Seven quantum particles joined as a network of 9 bonds: bounds from springs

Seven distinguishable particles of mass 1 move in the one-dimensional continuum at zero total momentum. They are bonded along 15, 16, 24, 25, 34, 35, 45, 56, 57, and H = Σpᵢ²/2mᵢ + Σ_bonds v(r), with ħ = 1. Bound the ground-state energy E for v = ln r and v = r.

Bounds are rounded outwards (lower ones down, upper ones up), and the constants in their formulas in the safe direction. Percentages come from the printed numbers.

If the kinetic energy is at least Σap², with each p conjugate to its bond, then E is at least the sum of the lowest levels e(a) of ap² + v. The naive split divides each particle's 1/2m equally among its bonds. Any springs kr²/2 on the bonds give a split that wastes nothing: if their ground state has ⟨r²⟩ = (1/2)D on a bond, then a = kD²/2 and p = Σₗ⟨rₗ·r⟩pₗ/⟨r²⟩ (optimized Hall–Post). In the tables D, a and e are rounded down in turn, and sums count each bond of a row. For k = 1 the normal modes' z = ω² solve (z − 1)²(z − 2)(z − 3)(z − 4)(z − 7) = 0, and are 1, 1, 2, 3, 4, 7, so Σω = ΣD ≈ 9.792.
bonds | naive a | D | a
15, 56 | 1/4 + 1/12 = 1/3 | 1.062967 | 0.564949
16 | 1/4 + 1/4 = 1/2 | 1.154700 | 0.666666
24, 34 | 1/4 + 1/6 = 5/12 | 1.103553 | 0.608914
25, 35 | 1/4 + 1/12 = 1/3 | 1.044511 | 0.545501
45 | 1/6 + 1/12 = 1/4 | 0.940958 | 0.442700
57 | 1/12 + 1/2 = 7/12 | 1.274291 | 0.811908

For v = ln r, scaling gives e(a) ≥ −0.529838 + (ln a)/2. The best springs obey k ∝ 1/D, solved by iteration (0.05 s) and rounded.
bond | naive e | e at k = 1 | tuned k | D | a | e
15 (×2) | −1.0792 | −0.8154 | 0.84 | 1.17027 | 0.57520 | −0.8064
16 | −0.8765 | −0.7326 | 0.76 | 1.30188 | 0.64405 | −0.7499
24 (×2) | −0.9676 | −0.7779 | 0.83 | 1.19021 | 0.58788 | −0.7955
25 (×2) | −1.0792 | −0.8329 | 0.88 | 1.11891 | 0.55086 | −0.8280
45 | −1.2230 | −0.9373 | 1 | 0.98416 | 0.48428 | −0.8924
57 | −0.7994 | −0.6341 | 0.62 | 1.59485 | 0.78849 | −0.6487
Summing over bonds gives E ≥ −9.1509 (naive), −7.1564 (k = 1) and −7.1508 (tuned k). Parabolas α + 4.11 kr²/2 that touch v lie above it, so envelope theory gives Σα + (1/2)Σω ≤ −9.9956 + 4.4368 × √4.11, and E ≤ −1.0008. A Gaussian with variances sD has ⟨H⟩ ≤ 1.1092/s + 4.5 ln s − 4.9155, so E ≤ −6.7174 at s = 0.246. Write it as exp(−ρ²/4s). Any function of this hyperradius ρ sees at most −0.73947∇² + 9 ln ρ − 12.187 in 6 dimensions, the operator that reproduces those terms, so E ≤ −6.8333.
Thus −7.1508 ≤ E ≤ −6.8333. Relative to ⟨T⟩ = 4.5, the three splits fall short by 52%, 7.2% and 7.1%, and the envelope misses by 130%. Tuning the springs closes 2% of the gap left at k = 1.

For v = r, scaling gives e(a) ≥ 1.01879 a^(1/3). The best springs obey k ∝ 1/√D, solved by iteration (0.06 s) and rounded.
bond | naive e | e at k = 1 | tuned k | D | a | e
15 (×2) | 0.7063 | 0.84221 | 0.93 | 1.106783 | 0.569610 | 0.84452
16 | 0.8086 | 0.88999 | 0.89 | 1.214913 | 0.656826 | 0.88559
24 (×2) | 0.7609 | 0.86351 | 0.92 | 1.142308 | 0.600239 | 0.85939
25 (×2) | 0.7063 | 0.83243 | 0.94 | 1.078437 | 0.546622 | 0.83300
45 | 0.6417 | 0.77646 | 1 | 0.960559 | 0.461336 | 0.78720
57 | 0.8512 | 0.95043 | 0.83 | 1.391187 | 0.803191 | 0.94701
Summing over bonds gives E ≥ 6.6485 (naive), 7.69318 (k = 1) and 7.69362 (tuned k). Parabolas α + 1.63 kr²/2 that touch v lie above it, so envelope theory gives Σα + (1/2)Σω ≤ 3.0002 + 4.6923 × √1.63, and E ≤ 8.9910. A Gaussian with variances sD has ⟨H⟩ ≤ 1.1731/s + 7.6441 √s, so E ≤ 7.7345 at s = 0.455. Functions of its hyperradius see at most −0.78207∇² + 3.2529 ρ in 6 dimensions, so E ≤ 7.7217.
Thus 7.69362 ≤ E ≤ 7.7217. Relative to the best upper bound, the three splits fall short by 14%, 0.37% and 0.36%, and the envelope misses by 16%. Tuning the springs closes 2% of the gap left at k = 1.